The monomer–dimer gas on a two-dimensional net with coordination 5 and 6

The infinite net has sites A, B, C and D in each cell (r₁,r₂). The bonds are A–B, A–C, A–C(1,0), A–C(0,−1), A–D(1,−1), B–C, B–D, B–D(1,0), B–D(0,−1), B–D(1,−1), C–D and their translates, where a bare letter means cell 0. Dimers cover bonds, no two sharing a site, with activity z = 1. Bound the pressure p = lim (ln Z)/N per site.

Bounds are rounded outwards (lower ones down, upper ones up). Gaps and percentages come from the printed numbers.

By Heilmann–Lieb the matching polynomial's roots are real, with squares x ≤ 4(6 − 1) = 20. So p is the mean of g(x) = ½ ln(1 + x), whose derivatives alternate in sign. By Godsil, ⟨xᵏ⟩ counts closed walks of length 2k on the tree of self-avoiding paths.

From A or C, the paths of 1, 2, … steps number 5, 22, 98, 428, 1807, and the closed walks of 2, 4, … steps 5, 5² + 2×5 + 3×4 = 47, 5³ + 2×5×22 + 2×5² + 3×4² + 98 = 541, then 6907 and 93901.
From B, the paths of 1, 2, … steps number 6, 28, 120, 506, 2078, and the closed walks of 2, 4, … steps 6, 6² + 2×4 + 4×5 = 64, 6³ + 2×6×28 + 2×4² + 4×5² + 120 = 804, then 10930 and 155674.
From D, the paths of 1, 2, … steps number 6, 28, 122, 504, 2092, and the closed walks of 2, 4, … steps 6, 6² + 2×4 + 4×5 = 64, 6³ + 2×6×28 + 2×4² + 4×5² + 122 = 806, then 10982 and 156666.
With three rings of 3 bonds per cell, the mean first departs from that on the tree of all non-reversing paths at k = 3: 1355/2 − 6×3/4 = 673.

For k = 0, 1, …, the moments mₖ = ⟨xᵏ⟩ begin 1, 11/2, 111/2, 673, 17863/2, 250071/2, 1812921, 26942330. The means of (20 − x)xᵏ begin 29/2, 109/2, 437, 9057/2, 107189/2, 687789.

A Gauss, Radau or Lobatto rule replaces the spectrum by a few weighted nodes with the same moments up to order K, fixing none, one or both ends of x's range as nodes. The others are the roots of a polynomial that is orthogonal under the weight which vanishes at those ends. The rule integrates a Hermite interpolant of g, whose remainder has one sign, so rules with a node at 0 give lower bounds and the others upper bounds.
K = 1: Lobatto gives (29/40) g(0) + (11/40) g(20), so p ≥ 0.418.
   Gauss gives g(11/2), so p ≤ 0.936.
K = 2: Radau gives (101/222) g(0) + (121/222) g(111/11), so p ≥ 0.655.
   Radau gives (841/942) g(109/29) + (101/942) g(20) ≈ 0.6964 + 0.1632, so p ≤ 0.860.
K = 3: Lobatto gives 0.38515 g(0) + 0.56728 g(874/109) + 0.047569 g(20) ≈ 0 + 0.624 + 0.072, so p ≥ 0.696.
   Gauss, from the roots of 101x² − 1471x + 2485, gives 0.6671 g(1.951) + 0.3329 g(12.61) ≈ 0.361 + 0.435, so p ≤ 0.796.
K = 4: Radau, from the roots of 2485x² − 47087x + 171077, gives 0.29236 g(0) + 0.48549 g(4.901) + 0.22215 g(14.05) ≈ 0 + 0.431 + 0.301, so p ≥ 0.732.
   Radau, from the roots of 13465x² − 167387x + 223337, gives 0.5976 g(1.520) + 0.3803 g(10.91) + 0.02212 g(20) ≈ 0.276 + 0.471 + 0.034, so p ≤ 0.781.
K = 5: Lobatto, from the roots of 223337x² − 3767783x + 11653937, gives 0.2627 g(0) + 0.45972 g(4.080) + 0.26724 g(12.79) + 0.010320 g(20) ≈ 0 + 0.3736 + 0.3506 + 0.0157, so p ≥ 0.739.
   Gauss, from the roots of 25008x³ − 581377x² + 3287507x − 2645249, gives 0.4798 g(0.9613) + 0.3609 g(7.383) + 0.1593 g(14.90) ≈ 0.162 + 0.384 + 0.220, so p ≤ 0.766.

Gaps are relative to the last row's midpoint, p ≈ 0.755, and K = 9 is skipped.
K | p ≥ | p ≤ | gap/p
6 | 0.748 | 0.763 | 2.0%
7 | 0.7503 | 0.7579 | 1.0%
8 | 0.7527 | 0.7569 | 0.56%
10 | 0.7539 | 0.7553 | 0.19%
11 | 0.75415 | 0.75490 | 0.099%
These rules and 11 exact moments took 1 s. The Mayer series begins 11/4 − 111/8 + 673/6 − 17863/16 ≈ −1015, with growing terms. Over a range of z, K = 8 gives:
z | p ≥ | p ≤
1/4 | 0.363430 | 0.363495
1/2 | 0.53949 | 0.54020
1 | 0.7527 | 0.7569
2 | 0.994 | 1.010
4 | 1.256 | 1.294
10 | 1.620 | 1.706

The covered share of the sites is ρ = ⟨zx/(1 + zx)⟩. Its derivatives in x alternate too, and the rules without the top node are Padé approximants. These are the first few.
ρ ≤ 11z/(2 + 11z) ≤ 0.8462
ρ ≥ 121z/(22 + 222z) ≥ 0.4959
ρ ≤ (1111z + 4970z²)/(202 + 2942z + 4970z²) ≤ 0.7495
ρ ≥ (27335z + 242122z²)/(4970 + 94174z + 342154z²) ≥ 0.6106
ρ ≤ (275088z + 3619259z² + 5290498z³)/(50016 + 1162754z + 6575014z² + 5290498z³) ≤ 0.7023
K = 11 gives 0.6674 ≤ ρ ≤ 0.6717. The Bethe approximation, which ignores rings, gives p ≈ 0.7560, and that lies 0.15% of p above the upper bound.